Quantum free energy of scalar vibrations on the square lattice with two types of bond at T = 1/2

The infinite square lattice has sites A and B in each cell (r₁,r₂). With a bare letter meaning cell 0, the bonds of type 1 are the translates of A–A(0,1), A–B and B–B(0,1); those of type 2 are the translates of A–B(−1,0). Each site has one displacement u, with mass 1 and a pinning energy (1/2)u². Bonds have energy ½κ(u − u′)², with κ = 1 on type 1 and 2 on type 2. With ħ and Boltzmann's constant 1, bound W, the excess of the quantum over the classical free energy per mode.

Bounds are rounded outwards (lower ones down, upper ones up), and the gaps between them come from the printed numbers.

W is the mean of g = T ln(sinh y/y), y = √x, over the eigenvalues x = ω² of D, the matrix of force constants. As a sum of T ln(1 + x/ν²) over Matsubara frequencies ν, g(x) has derivatives of alternating sign. The largest absolute row sum of D is 11, so x ≤ 11, and pinning gives x ≥ 1.

Summing the squares in a row of Dᵏ gives the diagonal of D²ᵏ.
D²: 6² + 2² + 3×1² = 43; D⁴: 43² + 24² + 3×12² + 2×4² + 4×2² + 2×1² = 2907; D⁶: 342² + 240² + 2×126² + 123² + 2×72² + 4×36² + 2×18² + 6×6² + 4² + 2×3² + 2² + 2×1² = 237901.

For k = 0, 1, …, the moments mₖ = ⟨xᵏ⟩ begin 1, 6, 43, 342, 2907, 25866, 237901, 2243058. The means of (11 − x)xᵏ begin 5, 23, 131, 855, 6111, 46625. Those of (x − 1)xᵏ begin 5, 37, 299, 2565, 22959, 212035, and with both factors 18, 108, 724, 5256.

A Gauss, Radau or Lobatto rule replaces the spectrum by a few weighted nodes with the same moments up to order K, fixing none, one or both ends of x's range as nodes. The others are the roots of a polynomial that is orthogonal under the weight which vanishes at those ends. The rule integrates a Hermite interpolant of g, whose remainder has one sign, so rules with a node at 1 give lower bounds and the others upper bounds.
K = 1: Lobatto gives (1/2) g(1) + (1/2) g(11) ≈ 0.040 + 0.356, so W ≥ 0.396.
   Gauss gives g(6), so W ≤ 0.427.
K = 2: Radau gives (7/32) g(1) + (25/32) g(37/5) ≈ 0.017657 + 0.399242, so W ≥ 0.4168.
   Radau gives (25/32) g(23/5) + (7/32) g(11) ≈ 0.2636 + 0.1557, so W ≤ 0.4193.
K = 3: Lobatto gives (7/50) g(1) + (18/25) g(6) + (7/50) g(11) ≈ 0.01130 + 0.30707 + 0.09962, so W ≥ 0.41799.
   Gauss, from the roots of x² − 12x + 29, gives 0.5000 g(6 − √7) + 0.5000 g(6 + √7) ≈ 0.126802 + 0.291472, so W ≤ 0.41828.
K = 4: Radau, from the roots of 63x² − 881x + 2752, gives (175/1934) g(1) + 0.55333573 g(4.710307) + 0.35617823 g(9.27382) ≈ 0.0073040 + 0.1906758 + 0.2201686, so W ≥ 0.418148.
   Radau, from the roots of 63x² − 631x + 1252, gives 0.3562 g(2.726) + 0.553336 g(7.28969) + (175/1934) g(11) ≈ 0.0746232 + 0.2791684 + 0.0643905, so W ≤ 0.418183.
K = 5: Lobatto, from the roots of 9x² − 108x + 286, gives (25/374) g(1) + 0.433155 g((18 − √38)/3) + 0.433155 g((18 + √38)/3) + (25/374) g(11) ≈ 0.005396 + 0.127315 + 0.237885 + 0.047567, so W ≥ 0.418163.
   Gauss, from the roots of 7x³ − 126x² + 657x − 918, gives 0.247475 g((42 − 3√77)/7) + (50/99) g(6) + 0.2474747 g((42 + 3√77)/7) ≈ 0.043154 + 0.215399 + 0.159615, so W ≤ 0.418168.

Gaps are relative to the last row's midpoint, W ≈ 0.418.
K | W ≥ | W ≤ | gap/W
6 | 0.41816582 | 0.41816643 | 0.00015%
7 | 0.418166094 | 0.418166180 | 2.1×10⁻⁵%
These rules and 20 exact moments took 0.04 s. The Wigner–Kirkwood series begins 1/2 − 43/360 + 19/315 − 323/8400 ≈ 0.4024. Over a range of T, K = 7 gives:
T | W ≥ | W ≤
2 | 0.123190 | 0.123191
1 | 0.236699 | 0.236700
1/2 | 0.418166 | 0.418167
1/4 | 0.634970 | 0.634982
1/8 | 0.825844 | 0.825923

The derivatives of √x and ln x alternate too, so the K = 7 rules put the zero-point energy per mode at 1.18975 ≤ ⟨ω⟩/2 ≤ 1.18996. Applied to T ln(2 sinh y), which includes the classical T ln(ω/T), they give the whole free energy per mode, 1.18064 ≤ f ≤ 1.18113.